A donor with three different masses

The masses along x, y and z are 1, 4 and 10. In effective atomic units H = ½p_x² + 0.125p_y² + 0.05p_z² − 1/r. Enclose E, the lowest level with even parity under x → −x, odd parity under y → −y and even parity under z → −z, in the 3D continuum.

Bounds are rounded outwards (lower ones down, upper ones up). Gaps and percentages come from the printed numbers.

Lowering every inverse mass to 0.1 leaves a Coulomb level with n = 2, so E ≥ −1/(2·0.1·2²) ≥ −1.2500. The kinetic energy contains 0.05(p_x² + p_y² + p_z²) and 0.075(p_x² + p_y²). Each can take part of the charge, as a Coulomb problem in 3 and 2 dimensions with n ≥ 2 and 3/2. Shares in the ratio 0.4 : 0.3375 give E ≥ −1/1.475 ≥ −0.6780. From above, the trial function r e^(−λr) with nℓ, abs(m) = 2p, 1 has ⟨H⟩ = 0.185λ² − 0.5λ, and λ = 1.4 gives E ≤ −0.3374.

To prove E ≥ ε, show that H − ε has no negative eigenvalue. For a share t of the kinetic energy, write H − ε = [t(p² + λ²)/2 − 1/r] + W. The bracket is diagonal in the Sturmians, which are Coulomb functions with the common exponent λ and ⟨1/r⟩ = 1. Its entries are tλn − 1, with n = radial nodes + ℓ + 1, so only the first few are negative. W is a sum of squares ‖Xψ‖². Projecting each Xψ on a few Sturmians can only lower it, and leaves a finite matrix (Bazley–Fox).

Take t = 0.1, λ = 3.2 and ε = −0.5121, so that W = 0.45p_x² + 0.075p_y² + 0.0001. Drop the last term, which is positive. Let c₁ to c₈ be ψ's coefficients on (nℓ, abs(m)) = (2p, 1), (3p, 1), (4p, 1), (4f, 3), (4f, 1), (5p, 1), (5f, 3), (5f, 1). The bracket is nonnegative on all others, and on these it gives
  −0.36c₁² − 0.04c₂² + 0.28c₃² + 0.28c₄² + 0.28c₅² + 0.6c₆² + 0.6c₇² + 0.6c₈².
Projected on n ≤ 4, the term in p_x² adds
  0.5486(c₁ + (3/8)c₂ − (√10/10)c₃ − (3/2)c₄ + (√15/10)c₅ − (3√5/40)c₆ − (3√2/8)c₇ + (√30/40)c₈)²
  + 0.5400(c₂ − (√5/5)c₆ − √2 c₇ + (√30/15)c₈)².
The term in p_y² adds
  0.2819(c₁ + (33/74)c₂ − (8√10/185)c₃ + (18/37)c₄ + 0.3768c₅ − (6√5/185)c₆ + (9√2/74)c₇ + (9√30/370)c₈)²
  + 0.3211(c₂ + (7√10/55)c₃ − (1/33)c₄ − (√15/165)c₅ − (4√5/55)c₆ + (3√2/11)c₇ + (3√30/55)c₈)²
  + 0.2749(c₃ − (√10/42)c₄ − (√6/42)c₅ + (√2/2)c₆ − (2√5/21)c₇ − (2√3/21)c₈)²
  + 0.1371(c₄ + (√2/4)c₇)²
  + 0.1371(c₅ + (√2/4)c₈)²
  + 0.1200(c₆)²
  + 0.1200(c₇)²
  + 0.1200(c₈)².
The sum has the diagonal 0.471, 0.954, 0.667, 1.72, 0.541, 0.991, 2.04, 0.861. Eliminating c₈ down to c₁ gives the pivots 0.861, 1.96, 0.925, 0.528, 1.48, 0.594, 0.547, 0.027. With no negative pivots, E ≥ −0.5121.

Now every square is projected on n ≤ N + 1 and ℓ ≤ max ℓ + 1. The upper bound is Rayleigh–Ritz's on n ≤ N, with its own λ, and both are checked in interval arithmetic.
N | max ℓ | functions | λ | t | lower | upper | gap/binding | seconds, given λ
2 | 1 | 1 | 3 | 0.099 | −0.53 | −0.337 | 0.47 | 0.04
3 | 2 | 2 | 2.7 | 0.099 | −0.491 | −0.337 | 0.37 | 0.05
4 | 3 | 5 | 2.9 | 0.099 | −0.428 | −0.397 | 0.075 | 0.04
6 | 5 | 14 | 2.9 | 0.098 | −0.4145 | −0.4088 | 0.014 | 0.04
8 | 7 | 30 | 2.9 | 0.098 | −0.41251 | −0.41140 | 0.0027 | 0.05
11 | 10 | 70 | 2.9 | 0.098 | −0.41213 | −0.41187 | 6.3e-4 | 0.06
15 | 11 | 154 | 4 | 0.051 | −0.412024 | −0.411986 | 9.2e-5 | 0.1
21 | 13 | 336 | 4 | 0.051 | −0.4120069 | −0.4120024 | 1.1e-5 | 0.3
29 | 16 | 672 | 5 | 0.032 | −0.41200503 | −0.41200430 | 1.8e-6 | 1
The binding energy obeys 0.41200430 ≤ −E ≤ 0.41200503, and relative gaps use its lower end. The earlier lower bounds fall short of the best upper one by 203% (heaviest mass), 65% (split charge) and 24% (the worked projection).

At N = 15 and ε = −0.412024, W = 0.4745p_x² + 0.0995p_y² + 0.0245p_z² + 0.004024. Without the term in p_x², the bound is −0.77; without p_y², the bound is −0.92; without p_z², the bound is −0.447.

Keeping only the lowest angular momenta, at N = 15 and the same λ, with t searched afresh:
max ℓ | its weight in ψ at N = 29 (uncertified) | lower | upper
1 | 0.8796 | −0.505 | −0.337
3 | 0.1064 | −0.425 | −0.398
5 | 0.0122 | −0.4138 | −0.4098
7 | 0.0015 | −0.41228 | −0.41164
9 | 2.1e-4 | −0.412058 | −0.411938

The best Ritz function's moments (uncertified), with the first trial's in brackets, are ⟨1/r⟩ ≈ 0.824 (0.700), ⟨x²⟩ ≈ 1.27 (0.765), ⟨y²⟩ ≈ 1.44 (2.30), ⟨z²⟩ ≈ 0.260 (0.765), ⟨p_x²⟩ ≈ 0.248 (0.392), ⟨p_y²⟩ ≈ 1.86 (1.18) and ⟨p_z²⟩ ≈ 1.10 (0.392).

Varying the mass along z:
mass along z | binding at least | at most
3 | 0.33870 | 0.33872
7 | 0.39165 | 0.39168
10 | 0.41200 | 0.41201
14 | 0.42995 | 0.42998

The sector's lowest level of H + gp_z² is concave in g, and its slope is the mean ⟨p_z²⟩. So the chords between lower bounds at ±g and E ≤ −0.41200430 enclose that mean.
g | lower at g | lower at −g | mean ≥ | ≤
0.01 | −0.40176903 | −0.42405542 | 1.02 | 1.21
0.002 | −0.40983225 | −0.41424930 | 1.086 | 1.123
0.0002 | −0.41178461 | −0.41222616 | 1.098 | 1.110